Effective mass along ∇y from the ground state's density, in an oblique lattice with plane group p1

In the infinite continuum, H = −∇² + (∇²√ρ)/√ρ has ground state √ρ, where

ρ = 1 + 0.4 C₁ + 0.15 C₂ + 0.4 C₃
C₁ = cos x
C₂ = sin(x − y)
C₃ = cos(x + y)

The coordinates are the phases of the reciprocal basis vectors, in which ∇² = ∂x² + 0.5∂x∂y + 1.25∂y². For small k along ∇y the lowest band is φ|k|². Bound φ = m/m*, which is also a mean-field condensate's superfluid fraction at this density.

Bounds are rounded outwards (lower ones down, upper ones up). Percentages come from the printed numbers.

For periodic u, the state √ρ exp(iκ(y + u)) has energy κ²J, where J = ⟨ρ|∇(y + u)|²⟩ is a mean over the cell. The best u is exact to order κ², so φ = min J/1.25. Subdividing the cell proves 0.11 ≤ ρ ≤ 1.89, so φ ≥ 0.11. By Cauchy–Schwarz, any conserved current also gives a lower bound. A uniform one gives φ ≥ 1/⟨1/ρ⟩ ≥ 0.74. At fixed y, ρ averages to 1, so no u(y) improves on φ ≤ 1.

Any u has a residual r = ∇·ρ∇(y + u), and correcting it would lower J by exactly ⟨r (−∇·ρ∇)⁻¹ r⟩. Replacing ρ there by its extremes puts the minimum between J − R/0.11 and J − R/1.89, where R = ⟨r (−∇²)⁻¹ r⟩. These twelve waves are needed, with −∇²f = tf:

wave | t | mean square
f₁ = sin x | 1 | 1/2
f₂ = cos(x − y) | 1.75 | 1/2
f₃ = sin(x + y) | 2.75 | 1/2
f₄ = cos y | 1.25 | 1/2
f₅ = sin y | 1.25 | 1/2
f₆ = cos 2x | 4 | 1/2
f₇ = sin 2x | 4 | 1/2
f₈ = cos(2x − y) | 4.25 | 1/2
f₉ = cos 2y | 5 | 1/2
f₁₀ = sin(2x + y) | 6.25 | 1/2
f₁₁ = sin(2x − 2y) | 7 | 1/2
f₁₂ = sin(2x + 2y) | 11 | 1/2

∇y·∇C₁ = −0.25 f₁, ∇y·∇C₂ = −f₂ and ∇y·∇C₃ = −1.5 f₃. So u = 0 has r = −0.1 f₁ − 0.15 f₂ − 0.6 f₃ and R = 0.1²×(1/2)/1 + 0.15²×(1/2)/1.75 + 0.6²×(1/2)/2.75 ≈ 0.07688, giving 0.440 ≤ φ ≤ 0.968, which gains nothing from below. Next vary u in f₁, f₂ and f₃.

−∇·(C₁∇f₁) = f₇
−∇·(C₂∇f₁) = (1/8) f₄ − (7/8) f₈
−∇·(C₃∇f₁) = (1/8) f₅ + (9/8) f₁₀
−∇·(C₁∇f₂) = (1/2) f₄ + (5/4) f₈
−∇·(C₂∇f₂) = (7/4) f₁₁
−∇·(C₃∇f₂) = (3/4) f₆ + f₉
−∇·(C₁∇f₃) = (3/4) f₅ + 2 f₁₀
−∇·(C₂∇f₃) = −(5/4) f₆ + (3/2) f₉
−∇·(C₃∇f₃) = (11/4) f₁₂

With coefficients c₁, c₂ and c₃, J = 1.25 + 0.1 c₁ + 0.15 c₂ + 0.6 c₃ + 0.5 c₁² + 0.875 c₂² + 1.375 c₃². Near its minimum, u = −0.1 f₁ − 0.09 f₂ − 0.22 f₃ has J ≈ 1.1731 and
r = 0.0075 f₂ + 0.005 f₃ + 0.019875 f₄ + 0.071 f₅ − 0.01425 f₆ + 0.04 f₇ + 0.031875 f₈ + 0.0855 f₉ + 0.221 f₁₀ + 0.023625 f₁₁ + 0.242 f₁₂.
Then R ≈ 0.00988 (its largest parts being 40% from f₁₀, 27% from f₁₂ and 20% from f₅), so 0.866 ≤ φ ≤ 0.935. The best u has the symmetry of ∇y·∇ρ, and all such waves up to a cutoff give:

symmetrized waves in u | J/1.25 ≤ | φ ≥ | φ ≤ | width/(1 − φ) | time
8 with t ≤ 2.75 | 0.937 | 0.878 | 0.934 | 76% | 1 ms
22 with t ≤ 7 | 0.932 | 0.902 | 0.931 | 40% | 1 ms
50 with t ≤ 17 | 0.9277 | 0.9236 | 0.9274 | 5.2% | 6 ms
112 with t ≤ 38.25 | 0.92688 | 0.92625 | 0.92684 | 0.81% | 2 ms
250 with t ≤ 85 | 0.926742 | 0.926709 | 0.926740 | 0.042% | 8 ms
422 with t ≤ 145.25 | 0.9267347 | 0.9267315 | 0.9267345 | 0.0041% | 22 ms

So 1.0790577 ≤ m*/m ≤ 1.0790612. Second order in ρ − 1 gives 1 − 0.07688/1.25, which is provably too high, by about 16% of 1 − φ. Along ∇x, φ lies in [0.8454, 0.8455], so that direction is heavier.

Changing the modulation gives:

ρ | second order | certified φ
1 + 0.2 C₁ + 0.075 C₂ + 0.2 C₃ | 0.9846 | [0.9841, 0.9842]
1 + 0.15 C₂ + 0.4 C₃ | 0.9425 | [0.9394, 0.9395]
1 + 0.4 C₁ + 0.4 C₃ | 0.9436 | [0.9337, 0.9338]
1 + 0.4 C₁ + 0.15 C₂ | 0.9909 | [0.9904, 0.9905]